A four-state model of the dipole moment μ_z of trans-HPOH⁺, bounded by hand

HPOH⁺ is a chain H–P–O–H′ with dihedral angle τ (0° is cis), with z pointing from P to O and H in the yz plane on the +y side. It has P–H = 1.44 Å, P–O = 1.58 Å, O–H′ = 0.98 Å, ∠HPO = 95°, ∠H′OP = 119° and τ = 180°. Take the Coulomb Hamiltonian Ĥ of 8 electrons (16 more are frozen) in 8 orbitals: 8a′² 9a′² 2a″² 10a′² of Hartree–Fock (RHF) in cc-pVDZ, and the span of their 4 most occupied MP2 natural virtuals. A is the dipole moment μ_z, Σqz over all charges q, about the centre of nuclear charge (in D).

Keep only the RHF determinant Φ and the normalized parts 2a″² → 3a″² of ĤΦ, 2a″ → 3a″ of AΦ and 10a′² → 11a′² of ĤΦ. In that order, rounding defines a finite model. With rows separated by semicolons, the energy above Φ's, in 0.01 Eh, is
H = [0, 14, 0, 7; 14, 112, 15, 0; 0, 15, 62, 0; 7, 0, 0, 89],
and A = −1.207 + 0.1B, with
B = [0, 0, 27, 0; 0, 77, 27, 0; 27, 27, 39, 0; 0, 0, 0, 14].
Enclose ⟨B⟩ in the lowest eigenvector ψ of H, whose eigenvalue is E₀. Bounds are rounded outwards.

The bounds on s² and 2sΔ, and the second proof's energy U, are rounded up before they are used. Widths and the percentage come from the printed numbers.

Without its first row and column, H has Gershgorin discs that start at 112 − 15 = 97, 62 − 15 = 47 and 89. By interlacing, its second eigenvalue is at least β = 47. The discs of B give −27 ≤ B ≤ 104. A trial vector with mean energy U and variance σ² is within an angle of ψ whose sine s obeys s² ≤ σ²/(σ² + (β − U)²). If B has mean b and variance Δ² in it, splitting ψ along and across it gives b − 2sΔ − s²(b + 27) ≤ ⟨B⟩ ≤ b + 2sΔ + s²(104 − b).

Φ itself has U = b = 0, σ² = 14² + 7² = 245 and Δ² = 27² = 729. So s² ≤ 245/(245 + 47²) ≈ 0.0999, 2sΔ ≤ 17.1, and ⟨B⟩ lies in [−20, 28].

First-order perturbation theory gives (1, −14/112, 0/62, −7/89), and 20 times that rounds to v = (20, −2, 0, −2). Then v·v = 408, Hv = (−42, 56, −30, −38) and Bv = (0, −154, 486, −28), so U = −876/408 ≈ −2.1471, σ² = 7244/408 − U² ≈ 13.145, b = 364/408 ≈ 0.892 and Δ² = 260696/408 − b² ≈ 638.2. So s² ≤ 13.145/(13.145 + 49.147²) ≈ 0.00542, 2sΔ ≤ 3.72, and ⟨B⟩ lies in [−3.0, 5.2].

Correcting each entry but the first by its residual over H_ii − U gives (20, −2 − 51.7/114.1, 30/64.1, −2 + 42.3/91.1), and 5 times that rounds to v = (100, −12, 2, −8). Then v·v = 10212, Hv = (−224, 86, −56, −12) and Bv = (54, −870, 2454, −112), so U = −23448/10212 ≈ −2.296122, σ² = 60852/10212 − U² ≈ 0.68669, b = 21644/10212 ≈ 2.119 and Δ² = 6794476/10212 − b² ≈ 660.9. So s² ≤ 0.68669/(0.68669 + 49.296²) ≈ 0.000283, 2sΔ ≤ 0.865, and ⟨B⟩ lies in [1.2, 3.1].

A second proof needs no gap. If H + λB − L is positive, its mean in ψ gives λ⟨B⟩ ≥ L − E₀ ≥ L − U, with U = −2.2961 from the last v. Each L is just under the lowest eigenvalue of H + λB, found numerically, at the best of 12 round λ of each sign. For λ = 0.02 and L = −2.2565 that matrix is [2.2565, 14, 0.54, 7; 14, 115.7965, 15.54, 0; 0.54, 15.54, 65.0365, 0; 7, 0, 0, 91.5365]. Eliminating from the last row up, exactly but shown rounded, leaves [1.72119, 14, 0.54; 14, 115.7965, 15.54; 0.54, 15.54, 65.0365], then [1.71671, 13.87097; 13.87097, 112.08333], and finally 1.71671 − 13.87097²/112.08333 ≈ 0.0001. All pivots are positive, so ⟨B⟩ ≥ (−2.2565 + 2.2961)/0.02 = 1.98.

For λ = −0.02 and L = −2.3635 that matrix is [2.3635, 14, −0.54, 7; 14, 112.8235, 14.46, 0; −0.54, 14.46, 63.5835, 0; 7, 0, 0, 91.0835]. Eliminating from the last row up, exactly but shown rounded, leaves [1.82553, 14, −0.54; 14, 112.8235, 14.46; −0.54, 14.46, 63.5835], then [1.82095, 14.12281; 14.12281, 109.53504], and finally 1.82095 − 14.12281²/109.53504 ≈ 3×10⁻⁵. All pivots are positive, so ⟨B⟩ ≤ (−2.3635 + 2.2961)/(−0.02) = 3.37.

The second proof's interval is 1.4 times narrower than the first proof's best. Together they put ⟨B⟩ in [1.98, 3.1], and this model's ⟨A⟩ in [−1.009, −0.897] D. Diagonalization (uncertified) gives E₀ = −2.3055, a second eigenvalue of 58.1 against β = 47, and ⟨B⟩ = 2.675, of whose size the width is 42%. With all ¹A′ states of these orbitals, ⟨A⟩ would be −0.98; the bounds cover neither the truncation nor the rounding.